SU(2) electrons at fillings 2/5, 3/5 and 4/3 of the n = 1 Landau level, near a stronger dielectric

Electrons with two degenerate flavours on the infinite plane are confined to the n = 1 Landau level, with ν particles per flux quantum. Lengths are in magnetic lengths ℓ, and energies in e²/ℓ. A half-space with 9 times the host's permittivity begins at distance 2, which gives each unit charge an image −0.8. The pair potential is v(r) = 1/r − 0.8/√(r² + 16), with transform v̂(k) = 2π(1 − 0.8 exp(−4k))/k. The level's form factor is F = 1 − (1/2)x, with x = k². We bound ε, the least interaction energy per particle less the uniform mean field, over all flavour states, in this projected model.

Bounds are rounded outwards: lower ones and their terms down, and upper ones (the trial states' energies) up. Gaps and percentages come from the printed numbers.

The guiding centres Rⱼ have a structure factor s = ⟨|Σⱼ exp(ik·Rⱼ)|²⟩/N ≥ 0, averaged over angles and without the mean density's peak. Write x = k² and [f] = ∫s f exp(−x/2) dx. A particle has on average aₘ = 2ν − 2(−1)ᵐ + [Lₘ] ≥ 0 partners of relative angular momentum m, with Laguerre's Lₘ(x). Swapping a pair's flavours gives −(−1)ᵐ, so the SU(2) generators' structure factor, also nonnegative, has moments [Lₘ]′ = 3 − (3/2)aₘ for even m and −3 + (1/2)aₘ for odd m. Pairs of holes can't be negative in number either, so aₘ ≥ 12 − 12/ν for odd m and 4 − 4/ν for even m. With U = (1 − (1/2)x)² v̂/(4π), ε = ε₀ + [U]/2, where ε₀ = −½∫U exp(−x/2) dx = −0.38341, rounded down. Since s ≥ 0, any W ≤ U has [W] ≤ [U], and any Y ≥ 0 has [Y] ≥ 0. A certificate is a W whose moment the constraints bound from below. Interval arithmetic proves each inequality for all x > 0.

ν = 2/5.
W = 0.0987L₀ − 0.00005L₁ + 0.09595L₂ + 0.01215L₃ = 0.20675 − 0.2283x + 0.1324x²/2 − 0.01215x³/6 ≤ U
Y = 0.0002L₀ − 0.0001L₁ + 0.0001L₂ − 0.0001L₃ = 0.0001 + 0.0002x − 0.0002x²/2 + 0.0001x³/6 ≥ 0

x | 0.5 | 1 | 2.2 | 4 | 9.2 | 15
U | 0.3789 | 0.1232 | 0.0034 | 0.2499 | 2.136 | 5.454
W | 0.1089 | 0.0426 | 0.0033 | 0.2232 | 2.133 | 4.843
Y | 0.0002 | 0.0002 | 0.0002 | 0.0004 | 0.0065 | 0.0369

So [W] − [Y]′ = 0.3636 − 0.4135ν + 0.099a₀ + 0.0961a₂ + 0.0122a₃, and ε ≥ −0.38341 + 0.09910 = −0.28431.

ν = 3/5.
W = 0.09395L₀ + 0.0916L₂ + 0.0092L₃ = 0.19475 − 0.2108x + 0.1192x²/2 − 0.0092x³/6 ≤ U
Y = 0.0001L₀ ≥ 0

x | 0.5 | 1 | 2.1 | 4 | 7 | 11.4 | 15
U | 0.3789 | 0.1232 | 0.0009 | 0.2499 | 1.181 | 3.271 | 5.454
W | 0.1041 | 0.0420 | 0.0007 | 0.2070 | 1.114 | 3.266 | 5.268
Y | 0.0001 | 0.0001 | 0.0001 | 0.0001 | 0.0001 | 0.0001 | 0.0001

So [W] − [Y]′ = 0.3524 − 0.3895ν + 0.0941a₀ + 0.0916a₂ + 0.0092a₃, and ε ≥ −0.38341 + 0.05935 = −0.32406.

ν = 4/3.
W = 0.091L₀ + 0.089L₂ + 0.008L₃ = 0.188 − 0.202x + 0.113x²/2 − 0.008x³/6 ≤ U

x | 0.5 | 1 | 2.1 | 4 | 7 | 12.7
U | 0.3789 | 0.1232 | 0.0009 | 0.2499 | 1.181 | 4.016
W | 0.1010 | 0.0412 | 0.0006 | 0.1987 | 1.085 | 4.004

So [W] ≥ 0.04666 + 0.091(a₀ − 1) + 0.089(a₂ − 1) + 0.008(a₃ − 3), and ε ≥ −0.38341 + 0.02333 = −0.36008.

Upper bounds come from Hartree–Fock states with full flavours and one partly filled. Uniform occupation f of a flavour gives its particles fε₀.

State | ν = 2/5 | ν = 3/5 | ν = 4/3
uniform occupation | −0.1533 | −0.2300 | −0.3195
stripes | −0.2420 (period 5) | −0.2891 (period 5) | −0.3434 (period 5)
triangular Wigner crystal | −0.2424 | −0.2894 (of holes) | −0.3457
triangular crystal of 2-particle bubbles | −0.2483 | −0.2933 (of holes) | −0.3447
triangular crystal of 3-particle bubbles | −0.2311 | −0.2818 (of holes) | −0.3371

Optimized lower bounds follow, first from the pair constraints up to a given m, and last with one group of them left out.

Constraints | ν = 2/5 | ν = 3/5 | ν = 4/3 | Time
s ≥ 0 alone | −0.3835 | −0.3835 | −0.3835 | –
m ≤ 1 | −0.3835 | −0.3835 | −0.3835 | 0.05 s
m ≤ 3 | −0.2834 | −0.3238 | −0.3600 | 0.07 s
m ≤ 5 | −0.2832 | −0.3238 | −0.3600 | 0.1 s
m ≤ 7 | −0.2830 | −0.3237 | −0.3600 | 0.1 s
m ≤ 11 | −0.2829 | −0.3237 | −0.3599 | 0.2 s
m ≤ 15 | −0.2829 | −0.3237 | −0.3599 | 0.2 s
m ≤ 19 | −0.2829 | −0.3237 | −0.3599 | 0.4 s
m ≤ 19 without aₘ ≥ 0 | −0.3835 | −0.3835 | −0.3599 | –
m ≤ 19 without the flavour channel | −0.2829 | −0.3237 | −0.3599 | –
m ≤ 19 without hole pairs | – | – | −0.3835 | –

With gaps relative to the best trial energy:
At ν = 2/5, −0.2829 ≤ ε ≤ −0.2483 (14%); at maximal polarization, the pair constraints of the one partly filled flavour give ε ≥ −0.2826.
At ν = 3/5, −0.3237 ≤ ε ≤ −0.2933 (10%); at maximal polarization, the pair constraints of the one partly filled flavour give ε ≥ −0.3162.
At ν = 4/3, −0.3599 ≤ ε ≤ −0.3457 (4.1%); at maximal polarization, the pair constraints of the one partly filled flavour give ε ≥ −0.3546.

The first amplitudes at the relaxations' optima are uncertified, and 0 means under 0.0005.

m | 0 | 1 | 2 | 3 | 4 | 5 | 6 | 7
pseudopotential Vₘ | 0.442 | 0.258 | 0.301 | 0.174 | 0.130 | 0.104 | 0.0879 | 0.0762
ν = 2/5: aₘ with pair constraints | 0 | 0.59 | 0 | 0 | 0 | 5.33 | 1.18 | 0
in the best trial state | 0 | 1.14 | 0 | 0.86 | 0 | 1.68 | 0 | 2.07
ν = 3/5: aₘ with pair constraints | 0 | 1.97 | 0 | 0 | 1.93 | 4.23 | 0 | 0
in the best trial state | 0 | 2.09 | 0 | 1.91 | 0 | 2.45 | 0 | 2.71
ν = 4/3: aₘ with pair constraints | 1.00 | 4.18 | 1.00 | 3.00 | 2.78 | 4.01 | 1.00 | 3.88